Exact dimer ground states of a spin-½ chain with one dimer and a lone spin per cell

Each cell n ∈ ℤ has spins aₙ, bₙ and cₙ of length ½ (ħ = 1), in that order. With Tₙ = aₙ + bₙ,

H = D + λV, D = Σₙ 0.5 Tₙ², V = Σₙ [aₙ·Tₙ₊₁ + cₙ·Tₙ₊₁ − cₙ·Tₙ + aₙ₊₁·Tₙ].

Singlets on these dimers have energy 0. Bracket the range −λ₋ ≤ λ ≤ λ₊ in which no state is lower.

Bounds are rounded outwards (lower ones down, upper ones up), but values after ≈ are rounded to the nearest. Percentages come from the printed bounds.

If C is a spin, or a sum of spins, outside a dimer of total spin T, and has length at most ℓ, then −r T²/2 ≤ C·T ≤ ℓ T²/2, with r = 1 for ℓ = ½ and ℓ + 1 otherwise, the triplet being the worst case. H ≥ 0 as long as each dimer's term in D pays for its terms in λV.

For λ > 0, the terms of V, grouped by dimer, obey (aₙ₋₁ + cₙ₋₁ + aₙ₊₁)·Tₙ − cₙ·Tₙ ≥ −(5/2 + 1/2) Tₙ²/2, so λ₊ ≥ 1/3. H is also the sum of the translates of

0.12 T₁² + 0.29 T₂² + 0.09 T₃² + λ[0.42 a₁·T₂ + 0.58 a₂·T₃ + 0.82 c₁·T₂ + 0.18 c₂·T₃ − 0.8 c₁·T₁ − 0.2 c₂·T₂ + 0.68 a₂·T₁ + 0.32 a₃·T₂],

which on a₁…b₃ first turns negative at |λ| = 0.3575 for total spin 0, 0.3562 for 1, 0.3831 for 2 and 0.4973 for 3 (and no sooner for any other), so λ₊ ≥ 0.356.

Any state with ⟨λV⟩ < 0 wins once |λ| > ⟨D⟩/|⟨V⟩|. Trial states that gained little or nothing are left out. As a product state that repeats every two cells, couple a₁ + c₁ (spin 1) with b₂ to total spin ½, pointing up, so that, for example, ⟨a₁·b₂⟩ = −1/2, ⟨aᶻ₁⟩ = 1/3 and ⟨bᶻ₂⟩ = −1/6; likewise a₂ + c₂ with b₃, pointing down. Per cell this has ⟨D⟩ = 29/36 and ⟨V⟩ = −61/36, so λ₊ ≤ 29/61 ≈ 0.4754. The best state of a finite run, with singlets and unpolarized lone spins elsewhere, gives λ₊ ≤ 0.4743 on c₁…b₃ (total spin 0), 0.4432 on c₁…c₃ (½), 0.4237 on c₁…b₄ (½), 0.4179 on c₁…c₄ (1), 0.4123 on a₁…b₄ (½) and 0.4077 on c₁…b₅ (1). Matrix-product states of bond dimension χ give λ₊ ≤ 0.9644/2.4400 ≤ 0.3953 (χ = 4), 0.9277/2.3926 ≤ 0.3878 (χ = 8), 0.9014/2.3358 ≤ 0.386 (χ = 16) and 0.8831/2.2922 ≤ 0.3853 (χ = 32). Sharing each term among its copies in a cluster, equally or optimally, gives these lower bounds on λ₊:

best cluster tried of each length | equal shares | optimized | short of 0.3853 by | time
a₁…b₂ | 0.296 | 0.308 | 20% | 0.02 s
a₁…c₂ | 0.296 | 0.309 | 20% | 0.03 s
a₁…a₃ | 0.268 | 0.338 | 12% | 0.04 s
a₁…b₃ | 0.305 | 0.356 | 7.6% | 0.06 s
a₁…c₃ | 0.301 | 0.359 | 6.8% | 0.09 s
a₁…a₄ | 0.289 | 0.360 | 6.6% | 0.2 s
a₁…b₄ | 0.309 | 0.367 | 4.7% | 0.8 s
a₁…c₄ | 0.319 | 0.367 | 4.7% | 5 s

So 0.367 ≤ λ₊ ≤ 0.3853. The lower bound comes from the row a₁…b₄, and the upper from the state with χ = 32, by separate certificates that are not printed.

For λ < 0, the terms of −V, grouped by dimer, obey cₙ·Tₙ − (aₙ₋₁ + cₙ₋₁ + aₙ₊₁)·Tₙ ≥ −(1 + 3/2) Tₙ²/2, so λ₋ ≥ 2/5. H is also the sum of the translates of

0.3 T₁² + 0.2 T₂² + λ[a₁·T₂ + c₁·T₂ − c₁·T₁ + a₂·T₁],

which on a₁…b₂ first turns negative at |λ| = 0.4914 for total spin ½, 0.4883 for 3/2 and 1.0000 for 5/2, so λ₋ ≥ 0.488.

As a product state that repeats every cell, couple b₁ with c₁ to a singlet, so that ⟨b₁·c₁⟩ = −3/4; point a₁ up. Per cell this has ⟨D⟩ = 3/4 and ⟨V⟩ = 5/4, so λ₋ ≤ 3/5. Finite runs give λ₋ ≤ 0.5925 on c₁…c₃ (total spin 3/2), 0.5708 on a₁…b₃ (1), 0.5540 on a₁…c₃ (½), 0.5430 on c₁…c₄ (1) and 0.5348 on a₁…c₄ (1). Matrix-product states give λ₋ ≤ 0.6570/1.2361 ≤ 0.5316 (χ = 4), 0.5693/1.0934 ≤ 0.5207 (χ = 8) and 0.5300/1.0199 ≤ 0.5197 (χ = 16). The shares printed above for a₁…b₂ are rounded, so its optimized bound below is higher. Clusters give these lower bounds on λ₋:

best cluster tried of each length | equal shares | optimized | short of 0.5197 by | time
a₁…b₂ | 0.421 | 0.489 | 5.9% | 0.01 s
a₁…c₂ | 0.421 | 0.492 | 5.3% | 0.02 s
c₁…c₃ | 0.474 | 0.493 | 5.1% | 0.02 s
a₁…b₃ | 0.380 | 0.503 | 3.2% | 0.03 s
a₁…c₃ | 0.439 | 0.505 | 2.8% | 0.06 s
c₁…c₄ | 0.468 | 0.506 | 2.6% | 0.1 s
a₁…b₄ | 0.408 | 0.5101 | 1.8% | 0.5 s
a₁…c₄ | 0.452 | 0.5109 | 1.7% | 4 s

So 0.5109 ≤ λ₋ ≤ 0.5197. The lower bound comes from the row a₁…c₄, and the upper from the state with χ = 16, by separate certificates that are not printed.